Enclosing the natural occupation numbers of trans-HOPO

HOPO is a chain H–O–P–O′ with dihedral angle τ (0° is cis), with z pointing from O to P and H in the yz plane on the +y side. It has O–H = 0.97 Å, O–P = 1.65 Å, O′–P = 1.48 Å, ∠HOP = 112°, ∠O′PO = 108° and τ = 180°. Ĥ is the Coulomb Hamiltonian of 14 electrons (18 more are frozen) in 10 orbitals: 9a′² 10a′² 11a′² 2a″² 12a′² 3a″² 13a′² of Hartree–Fock (RHF) in cc-pVDZ, and the lowest 3 of the 4 virtual combinations closest to the STO-3G space. Its rounded integrals define a finite-basis problem, not the continuum one. Energies are in mEh, with totals counted from E(RHF) = −491.061 Eh. The Fock levels are 9a′ −806 (43% on O), 10a′ −680 (49% on O), 11a′ −611 (46% on O′), 2a″ −582 (71% on O), 12a′ −521 (71% on O′), 3a″ −482 (66% on O′), 13a′ −424 (45% on P), 4a″ 143 (70% on P), 14a′ 381 (58% on P) and 15a′ 512 (41% on P). Percentages are uncertified weights of orbitals on atoms and, below, of vectors in excitations i → a of the RHF determinant (only the largest are listed).

ψ is the lowest of 2528 ¹A′ states (in Cs), and n₁ ≥ … ≥ n₁₀ are the eigenvalues of its spin-summed one-electron density matrix. Given sharp floors L under its energy and β under the next level, bound them from the energies E and occupations of trial states φ: configuration interaction truncated by excitation rank. Bounds are rounded outwards. Widths are taken from the printed bounds; other table entries, intermediate steps and diagnostics use unrounded values.

As an exception, sums of occupations come from their rounded bounds. The margin (±) from Weyl's inequality is rounded up.

The second ¹A′ level (72% 3a″ → 4a″), rounded down, is β = 266. A verified Cholesky factorization of Ĥ − β plus a rank-one term proves that only ψ lies below it (this step needs the whole matrix, and is not timed below). A converged Temple bound gives L ≈ −62.077. By Eckart, the angle between φ and ψ has sin²θ ≤ (E − L)/(β − L). Half of any orbital's occupation is a probability, sin²α, and no measurement separates two states by more than their angle, so α moves by at most θ. By min–max this holds for each n_k.

CISD lies 4.7302 above L, so θ ≤ arcsin √(4.7302/328.077) ≈ 0.1204. Its n₈ = 0.0529 has α = 0.1634, so ψ's lies between 2 sin²(0.1634 − θ) and 2 sin²(0.1634 + θ), in [0.003, 0.157]. Its n₇ = 1.9619 has α = 1.4324, so ψ's lies between 2 sin²(1.4324 − θ) and 2 sin²(1.4324 + θ), in [1.869, 2]. Weyl's inequality with the trace distance gives only n₈ = 0.0529 ± 0.241, which does not even prove it positive. The last column divides by the uncertified true n₈ = 0.0644.
φ | dimension | ms to find φ | E − L | θ ≤ | true θ (uncertified) | n₇ of φ | of ψ | n₈ of φ | of ψ | width/n₈
RHF | 1 | <0.1 | 62.1 | 0.451 | 0.24 | 2 | [1.621, 2] | 0 | [0, 0.379] | 5.9
CISD | 136 | 1 | 4.73 | 0.121 | 0.052 | 1.9619 | [1.869, 2] | 0.0529 | [0.003, 0.157] | 2.4
CISDT | 604 | 32 | 0.958 | 0.0541 | 0.020 | 1.9552 | [1.917, 1.982] | 0.0620 | [0.030, 0.105] | 1.2
CISDTQ | 1528 | 480 | 0.0544 | 0.0129 | 0.0039 | 1.9537 | [1.945, 1.962] | 0.0643 | [0.055, 0.074] | 0.30
CISDTQ5 | 2268 | 1800 | 0.00259 | 0.00282 | 0.00078 | 1.9536 | [1.9519, 1.9553] | 0.0644 | [0.0624, 0.0664] | 0.062

With CISDTQ5's θ ≤ 0.00282:
occupation | φ's natural orbital | in φ | α | in ψ
n₁ | 74% 10a′ | 1.9972 | 1.5332 | [1.99673, 1.99759]
n₂ | 70% 9a′ | 1.9942 | 1.5169 | [1.9935, 1.9948]
n₃ | 89% 2a″ | 1.9921 | 1.5077 | [1.9913, 1.9928]
n₄ | 92% 12a′ | 1.9905 | 1.5017 | [1.9896, 1.9913]
n₅ | 73% 11a′ | 1.9904 | 1.5013 | [1.9895, 1.9912]
n₆ | 92% 13a′ | 1.9774 | 1.4643 | [1.9762, 1.9786]
n₇ | 89% 3a″ | 1.9536 | 1.4179 | [1.9519, 1.9553]
n₈ | 100% 4a″ | 0.0644 | 0.1804 | [0.0624, 0.0664]
n₉ | 88% 14a′ | 0.0278 | 0.1181 | [0.0264, 0.0292]
n₁₀ | 88% 15a′ | 0.0125 | 0.0793 | [0.0116, 0.0135]

The weak occupations, from n₈ on, add up to [0.1004, 0.1091], while 14 less the others gives [0.098, 0.112]. Between 0.02 and 1.98, a common rule for choosing active orbitals, lie n₆ to n₉, and provably no others. Lowering L by 0.1 would widen n₈ to [0.052, 0.078], by 1 to [0.031, 0.110] and by 10 to [0.0001, 0.2395].

Varying O′–P, with new orbitals, CISDTQ5 gives:
O′–P | E − L | β − L | θ ≤ | n₇ of φ | of ψ | n₈ of φ | of ψ
1.30 Å | 0.00304 | 389 | 0.00280 | 1.9714 (2a″) | [1.9700, 1.9727] | 0.0458 (4a″) | [0.0441, 0.0475]
1.48 Å | 0.00259 | 328 | 0.00282 | 1.9536 (3a″) | [1.9519, 1.9553] | 0.0644 (4a″) | [0.0624, 0.0664]
1.70 Å | 0.0150 | 243 | 0.00786 | 1.9180 (3a″) | [1.911, 1.925] | 0.1004 (4a″) | [0.093, 0.108]
2.00 Å | 0.0318 | 151 | 0.0146 | 1.8502 (3a″) | [1.834, 1.866] | 0.1684 (4a″) | [0.152, 0.185]
2.40 Å | 0.0281 | 72 | 0.0198 | 1.5705 (3a″) | [1.537, 1.603] | 0.4389 (4a″) | [0.406, 0.473]

So n₈ rises at each step from 1.30 Å to 2.40 Å.